Finite-size gap criteria for a qutrit chain with a matrix-product ground state

On an infinite chain with the states |0⟩, |1⟩, |2⟩, Ω has amplitudes ⋯A(s₁)A(s₂)⋯, where
A(0) = [[0,0], [0,1]]
A(1) = [[1,1], [1,1]]
A(2) = [[1,−1], [−1,−1]]
In H = Σhᵢ, each h projects 2 adjacent sites on the kernel of their density matrix in Ω. Bound the bulk gap Δ.

All bounds are rounded outwards (lower ones down, upper ones up). The percentage width comes from the printed bounds, as does the percentage after “at least”, which is rounded down.

The entries of A(s₁)A(s₂) give the 2-site states that occur in Ω:
(1,1): 2|11⟩ + 2|22⟩
(1,2): |10⟩ + 2|11⟩ − 2|12⟩ − |20⟩
(2,1): |01⟩ − |02⟩ + 2|11⟩ − 2|21⟩
(2,2): |00⟩ + |01⟩ − |02⟩ + |10⟩ + 2|11⟩ − 2|12⟩ − |20⟩ − 2|21⟩ + 2|22⟩
They span 4 of 9 dimensions. Products of length 2 span all 2×2 matrices and 3 sites have exactly 4 zero-energy states. So on any longer stretch those differ only by their end indices, and Ω is the infinite chain's only one. The range of h is the orthogonal complement, spanned by these orthogonal vectors (squared norms in brackets):
φ₁ = |01⟩ + |02⟩ (2)
φ₂ = |10⟩ + |20⟩ (2)
φ₃ = |01⟩ − |02⟩ + |21⟩ (3)
φ₄ = |10⟩ + |12⟩ − |20⟩ (3)
φ₅ = 12|00⟩ − |01⟩ + |02⟩ − |10⟩ + 3|11⟩ + 2|12⟩ + |20⟩ + 2|21⟩ − 3|22⟩ (174)

H² is H plus anticommutators, and only those of overlapping terms can be negative. Projectors obey {h₁,h₂} ≥ −c(h₁ + h₂), where c² is the largest eigenvalue x < 1 of h₁h₂. Its distinct blocks with such an x above 0:
On the 27 states connected to |000⟩ h₁ and h₂ have ranks 15 and 15; x = 0.842
So c ≤ 0.918: H² ≥ (1 − 2c)H has coefficient −0.836 and fails.

Finite-size criteria. Let εₘ be the least nonzero level of m consecutive terms. Here ε₅ ≥ 0.0702, so for weights wⱼ the translates of (Σwⱼhⱼ)² sum to at least ε₅(Σwⱼ)²H/5, by Cauchy–Schwarz. That sum counts the products of terms n apart with weight qₙ = Σwⱼwⱼ₊ₙ. Compared with q₁H², it lacks only products of commuting terms, which are ≥ 0, and h² = h bounds its excess.
Knabe's flat weights: w = (1, 1, 1, 1, 1), q = (5, 4, 3, 2, 1), so 4H² + H ≥ (5²/5)·0.0702H, which is empty unless ε₅ > 1/5.
Gosset and Mozgunov's j(m + 1 − j): w = (5, 8, 9, 8, 5), q = (259, 224, 154, 80, 25), so 224H² + 35H ≥ (35²/5)·0.0702H, which is empty unless ε₅ > 1/7.

The transfer map E(X) = ΣA(s)XA(s)ᵀ is [[2,0,0,2], [0,0,2,2], [0,2,0,2], [2,2,2,3]] on X₁₁,X₁₂,X₂₁,X₂₂. From (x + 2)(x + 1)(x − 2)(x − 6) = 0 its top eigenvalue is λ = 6, with left eigenvector L = [[1,1], [1,2]] and right R = [[1,1], [1,2]]. The next in modulus is 2, so the correlation length is 0.910.

Upper bound. Superpose, with phases zˣ = e^(ikx), the states in which site x has B in place of A, where B(0) = e₁₂ + e₂₁, B(1) = 0, B(2) = −4e₁₁ in matrix units eᵢⱼ. A term of H feels only the copies with B under it, and each φ contributes:
φ | N = ⟨φ|BA + zAB⟩ | tr(N†LNR)/‖φ‖²
φ₁ | 2e₂₁ | 4
φ₂ | 2ze₁₂ | 4
φ₃ | −2e₁₁ − 2e₁₂ + 2e₂₂ | 4
φ₄ | −2ze₁₁ − 2ze₂₁ + 2ze₂₂ | 4
φ₅ | (2+2z)e₁₁ − 10e₁₂ − 10ze₂₁ + (−2−2z)e₂₂ | 84/29 + (152/87) cos k
The sum 548/29 + (152/87) cos k, over λ²tr(LR) = 252, is the energy per site: 373/5481 at k = π. Less their component 2/7 along Ω, copies 0,1,2,3 sites apart overlap by 65/147, −137/1764, 31/392, −31/2352, and the Fourier sum of all overlaps is the squared norm per site, 113/140. So Δ ≤ 0.0844. The single mode Σₓe^(ikx)(Oₓ − ⟨O⟩)Ω with O = |1⟩⟨0| and k = π gives 0.236. Optimizing B on 1, 2, 3, 4, 5 sites (8, 24, 72, 216, 648 parameters, 3 s) gives Δ ≤ 0.0837, 0.0824, 0.0820, 0.0820, 0.0819 at k = π.

The lower bounds from each length follow, but no length makes a finite-size criterion positive. A semidefinite program also finds a γ for which H² − γH splits into positive m-term pieces and positive distant products, so Δ ≥ γ.
m | largest matrix | εₘ ≥ | unknowns in the program | γ | seconds
2 | 27 | 0.0825 | 15 | fails (≈ −0.47) | 0.01
3 | 81 | 0.0774 | 276 | 0.0147 | 0.1
4 | 243 | 0.0671 | 3003 | 0.0729 | 8
5 | 729 | 0.0702 | – | not run | 0.4

So 0.0729 ≤ Δ ≤ 0.0819, a width of 11% of the upper bound. The level ε₅ ≤ 0.0703, with 11, 26, 26, 26, 11% of its energy on successive terms, lies at least 3.5% below Δ: the ends put it inside the bulk gap.

Multiplying A(1) by t and rebuilding h gives these brackets, from γ on 3 terms and B on 4 sites:
t | correlation length | Δ
1/3 | 2.29 | 0 to 0.0320
1/2 | 1.79 | 0 to 0.0582
1 | 0.910 | 0.0147 to 0.0820
2 | 0.461 | 0.0263 to 0.0271
3 | 0.342 | 0.0115 to 0.0120